Free energy of the Blume–Capel model on a two-dimensional net with coordination 3 and 5

The infinite net has sites A, B, C and D in each cell (x,y). The bonds are A–B, A–C, A–C(0,−1), B–C, B–C(1,0), B–D, B–D(0,−1), C–D and their translates, where a bare letter means cell 0. Each site has a spin σ = +1, 0 or −1. The Boltzmann weight has a factor (4/3)^(σᵢσⱼ) for each bond and 6^(σᵢ²) for each site. Z sums these weights on a box of N sites with free boundaries. Bound p = lim (ln Z)/N, which is −βf per site.

Bounds are rounded outwards (lower ones down, upper ones up). Gaps and percentages come from the printed numbers.

Give the states +, 0, − independent probabilities (2/3, 1/15, 4/15) on A and D; (11/15, 1/15, 1/5) on B and C. By Gibbs–Bogoliubov, p is at least any state's entropy plus its mean log weight, here 0.7666 + 0.4622 ln(4/3) + (14/15) ln 6, so p ≥ 2.5718.

Order the sites by y, then x, then letter, and write the weight as a product of one factor W per site, which depends on that site and on a few earlier ones, its shield. Summing over the last site turns its W into a number R(shield), and so on backwards, so each site multiplies Z by between min R and max R. Moving a positive factor from some sites in one W to their translates in another leaves p unchanged, and can make R more even. Each site is numbered 0, and its shield 1, 2, … is the first k of its list, but always includes those before the semicolon, with which it interacts.
A: C(0,−1); D(0,−1), B(−1,0), D(1,−1), C(1,−1), D(−1,0), D(2,−1)
B: A, D(0,−1); B(−1,0), D(1,−1), C(1,−1), D(−1,0), D(2,−1)
C: B, A, B(−1,0); D(−1,0), C(−1,0), D(−2,0), D(1,−1)
D: C, B; D(−1,0), C(−1,0), D(1,−1), D(−2,0), C(1,−1)
Shield states are listed up to reversing all spins.

With nothing moved, only the sites that interact with site 0 matter.
A: W = (4/3)^(σ₀σ₁) · 6^(σ₀²), so R(+) = 8 + 1 + 9/2 = 27/2, R(0) = 2×6 + 1 = 13.
B: W = (4/3)^(σ₀σ₁ + σ₀σ₂) · 6^(σ₀²), so R(++) = 32/3 + 1 + 27/8 = 361/24, R(+0) = R(0+) = 8 + 1 + 9/2 = 27/2, R(+−) = R(00) = 2×6 + 1 = 13.
C: W = (4/3)^(σ₀σ₁ + σ₀σ₂ + σ₀σ₃) · 6^(σ₀²), so R(+++) = 128/9 + 1 + 81/32 = 5113/288, R(++0) = R(+0+) = R(0++) = 32/3 + 1 + 27/8 = 361/24, R(+0−) = R(+−0) = R(0+−) = R(000) = 2×6 + 1 = 13, and otherwise R = 27/2.
D: W = (4/3)^(σ₀σ₁ + σ₀σ₂) · 6^(σ₀²), so R(++) = 32/3 + 1 + 27/8 = 361/24, R(+0) = R(0+) = 8 + 1 + 9/2 = 27/2, R(+−) = R(00) = 2×6 + 1 = 13.
Hence 13 × 13 × 13 × 13 ≤ e^(4p) ≤ 27/2 × 361/24 × 5113/288 × 361/24, and 2.564 ≤ p ≤ 2.726.

At k = 1, move factors from 1 of A to 0 of C; 2 of D to 0 of B; 1 of D to 0 of C; 1,2 of C to 0,1 of B and 1,2 of D to 0,1 of C.
A: W = (4/3)^(σ₀σ₁) · 6^(σ₀²) · (23/24)^(σ₁²), so R(+) = 23/3 + 23/24 + 69/16 = 207/16, R(0) = 2×6 + 1 = 13.
B: W = (4/3)^(σ₀σ₁ + σ₀σ₂) · 6^(σ₀²) · (25/24)^(σ₀²) · (16/15)^(σ₀σ₁), so R(++) = 11.85 + 1 + 3.30 = 16.15, R(+0) = 8.89 + 1 + 4.39 = 14.28, R(+−) = 6.67 + 1 + 5.86 = 13.53, R(0+) = 8.33 + 1 + 4.69 = 14.02, R(00) = 2×6.25 + 1 = 13.50.
C: W = (4/3)^(σ₀σ₁ + σ₀σ₂ + σ₀σ₃) · 6^(σ₀²) · (24/23)^(σ₀²) · (25/24)^(σ₀²) · (15/16)^(σ₁σ₂) · (14/13)^(σ₀σ₁), so R(+++) = 15.608 + 0.938 + 2.395 ≈ 18.94, R(++0) = 15.84, R(++−) = 8.7793 + 0.9375 + 4.2581 ≈ 13.97, R(+0+) = 16.89, R(+00) = 14.91, R(+0−) = 14.08, R(+−+) = 15.90, R(+−0) = 15.02, R(+−−) = 15.30, R(0++) = 16.26, R(0+0) = R(00+) = 14.59, R(0+−) = R(000) = 14.04.
D: W = (4/3)^(σ₀σ₁ + σ₀σ₂) · 6^(σ₀²) · (24/25)^(σ₁² + σ₂²) · (13/14)^(σ₁σ₂), so R(++) = 9.128 + 0.856 + 2.888 ≈ 12.87, R(+0) = R(0+) = 7.68 + 0.96 + 4.32 = 12.96, R(+−) = 2×5.955 + 0.992 ≈ 12.90, R(00) = 2×6.00 + 1 = 13.00.
Hence, rounding outwards, 207/16 × 13.50 × 13.97 × 12.87 ≤ e^(4p) ≤ 13 × 16.15 × 18.95 × 13.00, and 2.588 ≤ p ≤ 2.714.

At k = 4, move factors from 1 of B to 0 of A; 1 of C to 0 of B; 2 of D to 0 of B; 1,2 of B to 0,2 of A; 2,3 of C to 0,3 of A; 1,2 of C to 0,1 of B; 1,3 of C to 0,3 of B and 1,2 of D to 0,1 of C.
A: W = (4/3)^(σ₀σ₁) · 6^(σ₀²) · (24/23)^(σ₀²) · (10/9)^(σ₀σ₂) · (14/13)^(σ₀σ₃). The 41 sums run from R(000+) = 2×6.26 + 1 = 13.52 to R(++++) = 9.99 + 1 + 3.92 = 14.91.
B: W = (4/3)^(σ₀σ₁ + σ₀σ₂) · 6^(σ₀²) · (23/24)^(σ₁²) · (17/16)^(σ₀²) · (25/24)^(σ₀²) · (9/10)^(σ₁σ₂) · (13/12)^(σ₀σ₁ + σ₀σ₃). The 41 sums run from R(+0−+) = 8.49 + 0.96 + 4.77 = 14.22 to R(++++) = 11.95 + 0.86 + 2.75 = 15.56.
C: W = (4/3)^(σ₀σ₁ + σ₀σ₂ + σ₀σ₃) · 6^(σ₀²) · (16/17)^(σ₁²) · (13/14)^(−σ₀σ₁ + σ₂σ₃) · (12/13)^(σ₁σ₂ + σ₁σ₃). The 41 sums run from R(+00+) = 8.11 + 0.94 + 3.93 = 12.98 to R(0+−+) = 2×6.46 + 1.08 = 14.00.
D: W = (4/3)^(σ₀σ₁ + σ₀σ₂) · 6^(σ₀²) · (24/25)^(σ₂²) · (13/14)^(σ₁σ₂). The 41 sums run from R(0+++) = 192/25 + 24/25 + 108/25 = 324/25 to R(+0++) = 8 + 1 + 9/2 = 27/2.
Hence, rounding outwards, 13.52 × 14.21 × 12.98 × 324/25 ≤ e^(4p) ≤ 14.92 × 15.56 × 14.00 × 27/2, and 2.595 ≤ p ≤ 2.673.

Next, arbitrary moved factors are optimized for each side separately, the lower one by a local search. The upper bound is then the Markov entropy decomposition, which replaces the entropy per site by that of a site given its shield. Gaps are relative to Δ = p − 2.2931, the gain over uniformly random states, which is 0.354 at the midpoint of the best bounds.
k | shield states | p ≥ | p ≤ | gap/Δ | time
1 | 26 | 2.606 | 2.695 | 25% | 0.2 s
2 | 29 | 2.619 | 2.673 | 15% | 0.2 s
3 | 56 | 2.638 | 2.657 | 5.4% | 0.2 s
4 | 164 | 2.642 | 2.654 | 3.4% | 0.4 s
5 | 488 | 2.6455 | 2.6496 | 1.2% | 1 s
6 | 1,460 | 2.6461 | 2.6489 | 0.79% | 7 s
7 | 4,376 | 2.6467 | 2.6484 | 0.48% | 16 s

The Bethe approximation, 2.6353, lies 3.2% of Δ below the best lower bound. At k = 5, the upper bound is 2.726 with nothing moved, 2.7153 with one-site factors, 2.6499 with pairs and 2.6496 with triples, as with all factors.

The local distribution that attains the k = 7 upper bound has, uncertified, ⟨σᵢσⱼ⟩ = 0.321 and ⟨σᵢ²⟩ = 0.936, against 0.231 and 0.933 in the product state. With the weight 6^(σᵢ²) changed to w^(σᵢ²), w = 60/11 gives p ≤ 2.5594 and w = 33/5 gives p ≤ 2.7379. As p is convex in ln w, with slope ⟨σᵢ²⟩, chords to p ≥ 2.6467 prove 0.915 ≤ ⟨σᵢ²⟩ ≤ 0.957, averaged over sites.